XY chain of four spins with a uniform cavity mode

With Pauli matrices X, Y, Z, and no cut-off on the quanta, whose energy is the unit,
H = h + a†a + gV(a + a†), g = 0.4,
h = X₁ + X₂ + X₃ + X₄ + X₁X₂ + Y₁Y₂ + X₂X₃ + Y₂Y₃ + X₃X₄ + Y₃Y₄,
V = Z₁ + Z₂ + Z₃ + Z₄.
Enclose the lowest energy E.

Bounds are rounded outwards (lower ones down, upper ones up). Gaps come from the printed numbers.

h has the lowest level −4.568. With |A|² = A†A, dropping |a + gV|² leaves h − 0.16V² ≥ −5.017, where
V² = 4 + 2(Z₁Z₂ + Z₁Z₃ + Z₁Z₄ + Z₂Z₃ + Z₂Z₄ + Z₃Z₄).
The bound ignores the commutators
C = [h, V] = −2i(Y₁ + Y₂ + Y₃ + Y₄),
D = [V, C] = −4(X₁ + X₂ + X₃ + X₄),
C†C = 16 + 8(Y₁Y₂ + Y₁Y₃ + Y₁Y₄ + Y₂Y₃ + Y₂Y₄ + Y₃Y₄).

Eigenstates have ⟨[H, Va]⟩ = ⟨(C − V)a − gV²⟩ = 0. Adding cg times this and its adjoint turns the square into |a + g(1 − c)V − gcC|², and leaves h − g²[(1 + c²)V² − c(1 − c)D + c²C†C]. Its lowest level, a lower bound on E for any c, is at least −4.905 at c = 0.15, −4.890 at 0.2, −4.885 at 0.25, −4.892 at 0.3 and −4.940 at 0.4 (near the best of eleven values tried, 10 ms in all). For c = 0.25 the operator is
h − 0.17V² + 0.03D − 0.01C†C = −0.84 + 0.88(X₁ + X₂ + X₃ + X₄) + X₁X₂ + X₂X₃ + X₃X₄ + 0.92(Y₁Y₂ + Y₂Y₃ + Y₃Y₄) − 0.34(Z₁Z₂ + Z₁Z₃ + Z₁Z₄ + Z₂Z₃ + Z₂Z₄ + Z₃Z₄) − 0.08(Y₁Y₃ + Y₁Y₄ + Y₂Y₄).

The adiabatic bound works with the coordinate q = (a + a†)/2 instead. The zero-point energy of an oscillator of frequency κ gives a†a ≥ (1 − κ²)q² − (1 − κ)/2, and what is left can be minimized at each q. The lowest level of h + 0.8qV is concave in q, so it lies above its chords, and its slope is at most 3.2 in size. At q = 0, ±0.25, …, ±2 it is at least −4.568, −4.645, −4.842, −5.111, −5.419, −5.752, −6.099, −6.457, −7.08. With κ = 0.45 the worst piece is −4.304 − 1.076q + 0.7975q² − 0.275, at q ≈ 0.675, so E ≥ −4.942. A finer and wider grid gives −4.938 at κ = 0.45, and a coherent state at q = 0.4375 gives E ≤ −4.592.

Ritz gives −4.741 with 1 quantum, −4.7769 with 2 and −4.78574 with 4. From below, E ≥ x if every 16×16 pivot Fₙ = h + n − x − (n + 1)g²VFₙ₊₁⁻¹V is positive, where a completed square shows Fₙ ≥ n/2 for large n. With that and Ritz at 22 quanta, E is in [−4.7859158, −4.7859157] (60 ms). Relative to the shift from h's level (≈ 0.218) the gaps are 106% (square), 45% (commutator) and 70% (adiabatic).

uncertified means | h | V² | D | C†C
lowest level at c = 0 | −4.55 | 2.94 | 6.83 | 4.25
at c = 0.25 | −4.54 | 2.99 | 6.69 | 4.06
Ritz state, with ⟨a†a⟩ ≈ 0.16 | −4.42 | 2.95 | 6.30 | 5.82

As g varies, with the lower bounds on the left:
g | square | commutator (c) | adiabatic (κ) | E | coherent state
0.1 | −4.595 | −4.587 (0.25) | −4.589 (0.96) | [−4.580, −4.579] | −4.567
0.2 | −4.677 | −4.642 (0.25) | −4.651 (0.85) | [−4.616, −4.615] | −4.567
0.3 | −4.816 | −4.739 (0.25) | −4.763 (0.65) | [−4.681, −4.680] | −4.567
0.4 | −5.017 | −4.885 (0.25) | −4.938 (0.45) | [−4.786, −4.785] | −4.592
0.6 | −6.383 | −6.319 (0.05) | −6.717 (0.05) | [−6.239, −6.238] | −6.226
0.8 | −10.637 | −10.591 (0.05) | −11.045 (0) | [−10.550, −10.549] | −10.543